Bounds on the spin states of a linear σ bridge between a t₂g¹ ion with an empty e_g orbital and an e_g¹ ion

The cluster has seven orbitals and four electrons, with model parameters in eV:
- ion A: orbitals xz, yz, xy and z² at ε = 1.4, with z² raised by 1; U = 4, J = 0.8
- ligand L: orbital z at ε = −4; U = 4
- ion B: orbitals z² and x²−y² at ε = 2.4, with z² raised by 1; U = 4, J = 0.8
Each atom has Σ εᵢnᵢ + U Σ nᵢ↑nᵢ↓, plus Kanamori's (U − 5J/2)nᵢnⱼ − 2J Sᵢ·Sⱼ + J(c†ᵢ↑c†ᵢ↓cⱼ↓cⱼ↑ + h.c.) for each pair of its orbitals. The hopping −t Σσ (c†ᵢσ cⱼσ + h.c.) has t = 0.8 for A(z²)–L(z) and B(z²)–L(z).

E(S) is this finite model's lowest energy with total spin S, measured from −0.2 eV, the rounded minimum without hopping. Which spin is lowest, and how much of the Hilbert space does a proof need?

Bounds are rounded outwards (lower ones down, upper ones up, after a tiny safety margin that can shift even round values). Unless stated otherwise, differences and percentages come from the printed numbers, and those marked ≤ are rounded up.

Write n(s) for an atom with n electrons and spin s. The atomic multiplets used below are
- A: 1(1/2) at 1.4; 2(1) at 5.4; 2(0) at 7; 3(1/2) at 11.4, 12.319 and 14.881
- L: 0(0) at 0; 1(1/2) at −4; 2(0) at −4
- B: 1(1/2) at 2.4; 2(1) at 7.4; 2(0) at 9; 3(1/2) at 17.2

Sort the states of spin S into classes by the multiplet on each atom. If a state's parts have lengths xₖ, then ⟨H⟩ ≥ Σ fₖxₖ² − 2Σ τₖₗxₖxₗ, where fₖ is class k's atomic energy and τₖₗ, for l < k, is the norm of the hopping between two classes. So this comparison matrix's lowest eigenvalue bounds E(S) from below. H also conserves the parity of the electron count in each of {A(z²), L(z), B(z²)}, A(xz), A(yz), A(xy) and B(x²−y²), so each parity sector can have its own matrix, and E(S) is at least the least of their bounds. Numerically a lowest state lies in (even, even, even, odd, odd) for S = 0 and 1. There the matrix has 11 classes for S = 0 and 12 classes for S = 1.

class | A L B | f | τ to earlier rows, S = 0 | τ to earlier rows, S = 1 | x² at the bound, S = 0 | true weight
1 | 1(1/2) 2(0) 1(1/2) | 0 | – | – | 0.908 | 0.908
2 | 2(1) 1(1/2) 1(1/2) | 4 | 0.980 to 1 | 0.980 to 1 | 0.046 | 0.046
3 | 1(1/2) 1(1/2) 2(1) | 5 | 0.980 to 1 | 0.980 to 1 | 0.031 | 0.031
4 | 2(0) 1(1/2) 1(1/2) | 5.6 | 0.566 to 1 | 0.566 to 1 | 0.008 | 0.008
5 | 1(1/2) 1(1/2) 2(0) | 6.6 | 0.566 to 1 | 0.566 to 1 | 0.006 | 0.006
6 | 2(1) 0(0) 2(1) | 13 | 0.800 to 2, 0.800 to 3 | 0.800 to 2, 0.800 to 3 | 0.0005 | 0.0005
7 | 3(1/2) 0(0) 1(1/2) | 14 | – | – | <10⁻⁵ | <10⁻⁵
8 | 2(0) 0(0) 2(1) | 14.6 | no such state | 0.800 to 3, 0.800 to 4 | – | –
9 | 2(1) 0(0) 2(0) | 14.6 | no such state | 0.800 to 2, 0.800 to 5 | – | –
10 | 3(1/2) 0(0) 1(1/2) | 14.919 | 0.505 to 2, 0.292 to 4 | 0.505 to 2, 0.292 to 4 | 0.00008 | 0.00008
11 | 2(0) 0(0) 2(0) | 16.2 | 0.800 to 4, 0.800 to 5 | no such state | 0.00006 | 0.00006
12 | 3(1/2) 0(0) 1(1/2) | 17.481 | 0.840 to 2, 0.485 to 4 | 0.840 to 2, 0.485 to 4 | 0.0002 | 0.0002
13 | 1(1/2) 0(0) 3(1/2) | 18.8 | 0.980 to 3, 0.566 to 5 | 0.980 to 3, 0.566 to 5 | 0.0001 | 0.0001

With their entries unrounded, the matrices' lowest eigenvalues are at least −0.500976 and −0.506566. Next, keep all states below a cut in f. Alone they give an upper bound. Keeping their coupling to the rest, whose own block is replaced by floors from its comparison matrix, gives a lower bound. For S = 0 the cuts keep 3, 13, 48, 85 and 135 of 196 states. The last row is a verified diagonalization, and the others took 0.8 s in all.

method | E(0) | E(1)
classes by charge alone | ≥ −0.68360 | ≥ −0.78300
classes by multiplet | ≥ −0.50098 | ≥ −0.50657
classes by multiplet and parity | ≥ −0.50098 | ≥ −0.50657
cut at 1 eV | [−0.501, 0.001] | [−0.507, 0.001]
cut at 3 eV | [−0.501, 0.001] | [−0.507, 0.001]
cut at 6 eV | [−0.50098, −0.44519] | [−0.50091, −0.44519]
cut at 10 eV | [−0.50098, −0.48666] | [−0.50078, −0.48666]
cut at 16 eV | [−0.50098, −0.49476] | [−0.50078, −0.49561]
all states | [−0.500976, −0.500975] | [−0.500775, −0.500774]

For S = 0 the multiplet bound in the sector shown is tight to 10⁻⁶ eV before rounding. The ground state is a singlet, as the same diagonalization puts the spins not shown at or above 2.864 eV, and the triplet is 0.200 to 0.202 meV higher. Given its upper bound, the rows down to the cut at 6 eV already exclude the other spin shown. Comparing the bounds by multiplet and parity with each other would wrongly favour S = 1.

With every hopping scaled, the bound by multiplet and parity and a numerical eigenvector give these brackets.

factor | E(0) | E(1) | width/|E(0)|
0.25 | [−0.03344, −0.03343] | [−0.03347, −0.03343] | ≤0.03%
0.5 | [−0.13184, −0.13183] | [−0.13226, −0.13181] | ≤0.01%
1.5 | [−1.05126, −1.05125] | [−1.074, −1.050] | ≤0.01%
2 | [−1.73006, −1.73005] | [−1.783, −1.728] | ≤0.01%